An expectation value from energy bounds for a linear rotor in an axial field

(a) A linear rotor has H = L² + V with V = 4 cos θ + cos³θ, in units of its rotational constant. E₀ is its lowest energy with L_z = 2. Enclose ⟨cos θ⟩₀, the average in the eigenstate of energy E₀.
(b) As in (a), with V = 6 cos θ + cos³θ.
(c) As in (a), with V = 16 cos θ + cos³θ.

Bounds are rounded outwards (lower ones down, upper ones up). Gaps and percentages come from the rounded numbers as printed.

(a) Writing ψ = f(θ) sin²θ e^(2iϕ) turns H into −∇² + V on f, where ∇²f = f″ + 5f′ cot θ, with weight sin⁵θ, and V gains the constant 6. With c = cos θ ∈ [−1, 1] and the constant 6 included, V = c³ + 4c + 6.

If H + λO ≥ e, then E₀ + λ⟨O⟩₀ ≥ e. With an upper bound on E₀, each sign of λ bounds ⟨O⟩₀ from one side. Here O = c. Take f = 1 − 3c/4 + c²/4, so that f′ = (3/4 − c/2) sin θ. Averaging over the normalized measure, ⟨cⁿ⁺²⟩/⟨cⁿ⟩ = (n + 1)/(n + 7) and odd moments vanish, so ⟨c²⟩ = 1/7, ⟨c⁴⟩ = 1/21 and ⟨c⁶⟩ = 5/231. Then
  norm = ⟨c⁴/16 − 3c³/8 + 17c²/16 − 3c/2 + 1⟩ = 1/336 + 17/112 + 1 = 97/84
  kinetic = ⟨−c⁴/4 + 3c³/4 − 5c²/16 − 3c/4 + 9/16⟩ = −1/84 − 5/112 + 9/16 = 85/168
  potential = ⟨c⁷/16 − 3c⁶/8 + 21c⁵/16 − 21c⁴/8 + 3c³ + 3c²/8 − 5c + 6⟩ = −5/616 − 1/8 + 3/56 + 6 = 521/88
and E₀ ≤ (85/168 + 521/88)/(97/84) = 5938/1067 < 5.566. That decimal is used below.

For real W(θ), integrating ‖f′ + Wf‖² by parts gives H = A†A + U, with A = d/dθ + W and U = V + div W − W², where div W = W′ + 5W cot θ. As A†A ≥ 0, H ≥ inf U, and a number lies under U if the difference can be written with no negative term.

With λ = 2, V becomes c³ + 6c + 6. For W = −sin θ,
  div W = −6c and W² = 1 − c²
  U = c³ + c² + 5
  U − 5 = c³ + c² = c²(c + 1) ≥ 0
so H + 2O ≥ 5. Hence ⟨O⟩₀ ≥ (5 − 5.566)/2 = −283/1000 = −0.283.

With λ = −2, V becomes c³ + 2c + 6. For W = (−11c²/100 − 37/100) sin θ,
  div W = −22c³/25 − 2c and W² = −121c⁶/10000 − 693c⁴/10000 − 111c²/2000 + 1369/10000
  U = 121c⁶/10000 + 693c⁴/10000 + 3c³/25 + 111c²/2000 + 58631/10000
  U − 5863/1000 = (12/185)c²(c + 37/40)² + 121c⁶/10000 + 1641c⁴/370000 + 1/10000 ≥ 0
so H − 2O ≥ 5863/1000 = 5.863. Hence ⟨O⟩₀ ≤ (5863/1000 − 5.566)/(−2) = −297/2000 < −0.148.

So −0.283 ≤ ⟨cos θ⟩₀ ≤ −0.148, a gap of 38% of the observable's standard deviation (0.360). Numerically (uncertified) ⟨cos θ⟩₀ ≈ −0.1959. On the same scale the lower bound misses it by 24%, and the upper by 13%.

(b) With c = cos θ ∈ [−1, 1] and the constant 6 included, V = c³ + 6c + 6.

Take f = 1 − c + 2c²/5, so that f′ = (1 − 4c/5) sin θ. Averaging over the normalized measure, ⟨cⁿ⁺²⟩/⟨cⁿ⟩ = (n + 1)/(n + 7) and odd moments vanish, so ⟨c²⟩ = 1/7, ⟨c⁴⟩ = 1/21 and ⟨c⁶⟩ = 5/231. Then
  norm = ⟨4c⁴/25 − 4c³/5 + 9c²/5 − 2c + 1⟩ = 4/525 + 9/35 + 1 = 664/525
  kinetic = ⟨−16c⁴/25 + 8c³/5 − 9c²/25 − 8c/5 + 1⟩ = −16/525 − 9/175 + 1 = 482/525
  potential = ⟨4c⁷/25 − 4c⁶/5 + 69c⁵/25 − 146c⁴/25 + 7c³ − 6c²/5 − 6c + 6⟩ = −4/231 − 146/525 − 6/35 + 6 = 31954/5775
and E₀ ≤ (482/525 + 31954/5775)/(664/525) = 4657/913 < 5.101. That decimal is used below.

With λ = 2, V becomes c³ + 8c + 6. For W = −(5/4) sin θ,
  div W = −15c/2 and W² = 25/16 − 25c²/16
  U = c³ + 25c²/16 + c/2 + 71/16
  U − 439/100 = c³ + 25c²/16 + c/2 + 19/400 = (c + 1/5)²(c + 371/320) + (1/320)(c − 3/5)² ≥ 0
so H + 2O ≥ 439/100 = 4.39. Hence ⟨O⟩₀ ≥ (439/100 − 5.101)/2 = −711/2000 > −0.356.

With λ = −2, V becomes c³ + 4c + 6. For W = (−3c²/40 − 17/25) sin θ,
  div W = −3c³/5 − 393c/100 and W² = −9c⁶/1600 − 771c⁴/8000 − 901c²/2500 + 289/625
  U = 9c⁶/1600 + 771c⁴/8000 + 2c³/5 + 901c²/2500 + 7c/100 + 3461/625
  U − 553/100 = (c + 1)[(1521/11875)(c + 19/78)² + c²(c + 1)[(9/1600)(c − 1)² + 861/8000] + 21533c²/380000] ≥ 0
so H − 2O ≥ 553/100 = 5.53. Hence ⟨O⟩₀ ≤ (553/100 − 5.101)/(−2) = −429/2000 < −0.214.

So −0.356 ≤ ⟨cos θ⟩₀ ≤ −0.214, a gap of 41% of the observable's standard deviation (0.343). Numerically (uncertified) ⟨cos θ⟩₀ ≈ −0.2709. On the same scale the lower bound misses it by 25%, and the upper by 17%.

(c) With c = cos θ ∈ [−1, 1] and the constant 6 included, V = c³ + 16c + 6.

Take f = 1 − 3c + 3c², so that f′ = (3 − 6c) sin θ. Averaging over the normalized measure, ⟨cⁿ⁺²⟩/⟨cⁿ⟩ = (n + 1)/(n + 7) and odd moments vanish, so ⟨c²⟩ = 1/7, ⟨c⁴⟩ = 1/21 and ⟨c⁶⟩ = 5/231. Then
  norm = ⟨9c⁴ − 18c³ + 15c² − 6c + 1⟩ = 3/7 + 15/7 + 1 = 25/7
  kinetic = ⟨−36c⁴ + 36c³ + 27c² − 36c + 9⟩ = −12/7 + 27/7 + 9 = 78/7
  potential = ⟨9c⁷ − 18c⁶ + 159c⁵ − 240c⁴ + 133c³ − 6c² − 20c + 6⟩ = −30/77 − 80/7 − 6/7 + 6 = −514/77
and E₀ ≤ (78/7 − 514/77)/(25/7) = 344/275 < 1.251.

With λ = 4, V becomes c³ + 20c + 6. For W = (−7c/25 − 13/5) sin θ,
  div W = −49c²/25 − 78c/5 + 7/25 and W² = −49c⁴/625 − 182c³/125 − 4176c²/625 + 182c/125 + 169/25
  U = 49c⁴/625 + 307c³/125 + 2951c²/625 + 368c/125 − 12/25
  U + 27/25 = (c + 1)[(c + 1/2)²(49c/625 + 1437/625) + (63/2500)(c + 1)] ≥ 0
so H + 4O ≥ −27/25 = −1.08. Hence ⟨O⟩₀ ≥ (−27/25 − 344/275)/4 = −641/1100 > −0.583.

With λ = −4, V becomes c³ + 12c + 6. For W = (−c/10 − 7/4) sin θ,
  div W = −7c²/10 − 21c/2 + 1/10 and W² = −c⁴/100 − 7c³/20 − 1221c²/400 + 7c/20 + 49/16
  U = c⁴/100 + 27c³/20 + 941c²/400 + 23c/20 + 243/80
  U − 143/50 = (c + 1/3)²[(c + 1)(c/100 + 4/3) + 2183/26496] + (26569/662400)(c + 347/489)² ≥ 0
so H − 4O ≥ 143/50 = 2.86. Hence ⟨O⟩₀ ≤ (143/50 − 344/275)/(−4) = −177/440 < −0.402.

So −0.583 ≤ ⟨cos θ⟩₀ ≤ −0.402, a gap of 69% of the observable's standard deviation (0.263). Numerically (uncertified) ⟨cos θ⟩₀ ≈ −0.4957. On the same scale the lower bound misses it by 33%, and the upper by 36%.